Frustrating spins 5/2 on an edge-capped tetrahedron

All 5 sites have spin s = 5/2. H = Σ J Sᵢ·Sⱼ over 8 bonds:
J = 4 on 1–2, 1–3, 2–4
J = 1 on 2–5, 3–4
J = x on 1–4, 1–5, 2–3
As x rises from 0, bound the first point x* at which the ground state's total spin changes.

Bounds are rounded outwards (lower ones down, upper ones up), and the intercepts and slopes of the states' lines are rounded up.

Write H = A + xB. For x ≤ 0, Lieb–Mattis applies to the sublattices {1,4,5} and {2,3}, of spins 3×5/2 = 15/2 and 2×5/2 = 5, so S = 5/2. Let E be the lowest energy with S = 5/2, and F that of the other 12 sectors. Certified diagonalization (<0.1 s) gives, at x = 0:
S | multiplets | energy ≥ | slope ⟨B⟩ ≤
1/2 | 45 | −91.022 | 12.008
3/2 | 84 | −97.131 | 14.087
5/2 | 111 | −102.045 | 17.437
7/2 | 120 | −97.705 | 15.854
9/2 | 115 | −91.132 | 14.585
11/2 | 100 | −81.750 | 13.800
The 7 sectors left out have energy ≥ −69.110.

Split B into solvable pieces, with S(…) summing spins:
  S₁·S(4,5) ≥ −(5/2)×(5 + 1) = −15
  S₂·S₃ ≥ −(5/2)×(5/2 + 1) = −8.75
So B ≥ −15 − 8.75 = −23.75. By Weyl, F ≥ −97.705 − 23.75x while E's state at x = 0 gives E ≤ −102.044 + 17.437x, so x* ≥ 4.339/41.187 ≥ 0.105.

E and F are concave, so they lie above their chords and below their states' lines ⟨A⟩ + x⟨B⟩. The spin holds while one of E's lines is under F's chords, and has changed once one of F's lines is under E's chords.
x = 2: E ≥ −81.876 with line −73.368 − 4.253x, and F ≥ −81.761 (S = 7/2) with line −70.438 − 5.661x.
  −102.044 + 17.437x minus F's chord is −4.339 at 0 and 14.591 at 2, so x* ≥ 2×4.339/18.93 ≥ 0.45.
x = 1: E ≥ −86.659 with line −97.313 + 10.655x, and F ≥ −84.441 (S = 3/2) with line −95.264 + 10.825x.
  [0, 1] is safe: at worst, where two of E's lines meet at 4.731/6.782, −89.880 < −88.453.
  −97.313 + 10.655x minus F's chord is −2.217 at 1 and 5.758 at 2, so x* ≥ 1 + 1×2.217/7.975 ≥ 1.27.
x = 1.5: E ≥ −82.839 with line −90.786 + 5.299x, and F ≥ −81.275 (S = 7/2) with line −85.994 + 3.147x.
  [1, 1.5] is safe: at worst, where two of E's lines meet at 6.527/5.356, −84.328 < −83.057.
  −90.786 + 5.299x minus F's chord is −1.5625 at 1.5 and 1.573 at 2, so x* ≥ 1.5 + 0.5×1.5625/3.1355 ≥ 1.74.
x = 1.8: E ≥ −81.708 with line −84.856 + 1.75x, and F ≥ −81.025 (S = 7/2) with line −77.902 − 1.734x.
  [1.5, 1.8] is safe: at worst, at 1.8, −81.706 < −81.025.
  [1.8, 2] is safe: at worst, where two of E's lines meet at 11.488/6.003, −81.507 < −81.444.

So S = 5/2 for every x up to 2, and x* is larger, if it exists. Classical spins start to cant near 0.774. Further diagonalization finds a ground state with S = 5/2 at x = 3, 5 and 10.